Randomly cut springs in a harmonic rhombic chain: the zero-point energy

Atoms of mass 1 on the infinite rhombic chain (each hub A is linked to the next through two B sites in parallel) have one displacement x each. An A site (1/3 of all) has 4 neighbours, and a B site has 2 neighbours. A bond costs ½K(x_i − x_j)², with K = 1. Independently, with probability 1/3, each bond is removed.
Bound the quantum ground-state energy per atom, e, with ħ = 1.

Bounds and ranges, including those in percent, are rounded outwards (lower ends down, upper ends up). Gaps and other percentages come from the printed bounds.

Let ξ = 1 or 0 be the factor on a bond's stiffness, so that ξ_k = ⟨ξᵏ⟩ = 2/3 for every k ≥ 1. With D the force-constant matrix in mass-weighted coordinates, e = ½ tr √D per atom. This is 0.749841 to 0.749878 if every ξ = 1, and 0 if every ξ = 0. It is jointly concave in the ξ's and, as a trace norm, jointly convex in their square roots. By Jensen's inequality, the uniform crystal with ξ = 2/3 gives e ≤ 0.613, and that with ξ = 4/9 = ⟨√ξ⟩² gives e ≥ 0.499. The latter is also the energy of two pure domains, up to rounding.

At most μ₀ = 8/9 mode per atom can have ω > 0. The moments μ_k = tr Dᵏ per atom are sums over closed walks on the springs. Staying on one has the weight K(1/m_i + 1/m_j), and stepping to another at the same atom ±K/m. Using one bond j times brings a factor ξ_j:
μ₁ = (8/3)ξ₁ = 16/9
μ₂ = (16/3)ξ₂ + (16/3)ξ₁² = 160/27
μ₃ = (32/3)ξ₃ + 32ξ₁ξ₂ + 8ξ₁³ = 640/27
μ₄ = (64/3)ξ₄ + (256/3)ξ₁ξ₃ + 48ξ₂² + 96ξ₁²ξ₂ + (32/3)ξ₁⁴ = 25280/243
μ₅ = (128/3)ξ₅ + (640/3)ξ₁ξ₄ + (800/3)ξ₂ξ₃ + 320ξ₁²ξ₃ + 360ξ₁ξ₂² + (560/3)ξ₁³ξ₂ + (40/3)ξ₁⁵ = 351296/729

Now 2e sums ω over the modes, and μ_k sums ω²ᵏ. By Hölder's inequality, e ≤ ½√(μ₀μ₁) ≤ 0.6286 and e ≥ ½√(μ₁³/μ₂) ≥ 0.4868. Polynomials that are nonnegative for ω ≥ 0 and have no odd power beyond ω, summed over the modes, do better:
(ω − 1)²(ω − 2)²(ω² + 6ω + 11) = ω⁶ − 12ω⁴ + 75ω² − 108ω + 44 ≥ 0, so 216e ≤ 44μ₀ + 75μ₁ − 12μ₂ + μ₃, or e ≤ 0.5789.
ω(ω − 1.5)²(ω − 2)²(244ω³ + 1708ω² + 4309ω + 4116) = 244ω⁸ − 3194ω⁶ + 16155.25ω⁴ − 47655ω² + 37044ω ≥ 0, so 74088e ≥ 47655μ₁ − 16155.25μ₂ + 3194μ₃ − 244μ₄, or e ≥ 0.5305.

Such polynomials with n double roots need the moments up to μ_2n, and the best roots are Gauss nodes. The moments are exact, from an expansion in the fluctuations of ξ with the listed number of terms.
n | μ_2n/μ_(2n−1) | terms | e ≥ | e ≤ | gap/upper bound | seconds from n − 1 to n
2 | 4.39 | 112 | 0.5346 | 0.5781 | 7.5% | 0.003
3 | 4.80 | 476 | 0.5457 | 0.5682 | 4.0% | 0.004
4 | 5.02 | 1818 | 0.5500 | 0.5637 | 2.4% | 0.01
5 | 5.16 | 6394 | 0.5520 | 0.5615 | 1.7% | 0.03
6 | 5.26 | 21550 | 0.5531 | 0.5602 | 1.3% | 0.09
8 | 5.39 | 230603 | 0.5543 | 0.5587 | 0.79% | 1
10 | 5.47 | 2334982 | 0.5547 | 0.5579 | 0.57% | 12
In all, 0.5547 ≤ e ≤ 0.5579.

The random mixture lies 10.9% to 11.7% above two pure domains. At other probabilities, with n = 9:
probability | μ₁ | μ₂ | e ≥ | e ≤ | excess over domains
0.1 | 2.4 | 9.12 | 0.69745 | 0.70025 | 3.3% to 3.8%
0.25 | 2 | 7 | 0.6093 | 0.6147 | 8.3% to 9.4%
0.5 | 4/3 | 4 | 0.43327 | 0.43454 | 15.5% to 16.0%
0.75 | 2/3 | 5/3 | 0.227171 | 0.227255 | 21.17% to 21.23%
0.9 | 4/15 | 44/75 | 0.092974 | 0.092977 | 23.98% to 24.00%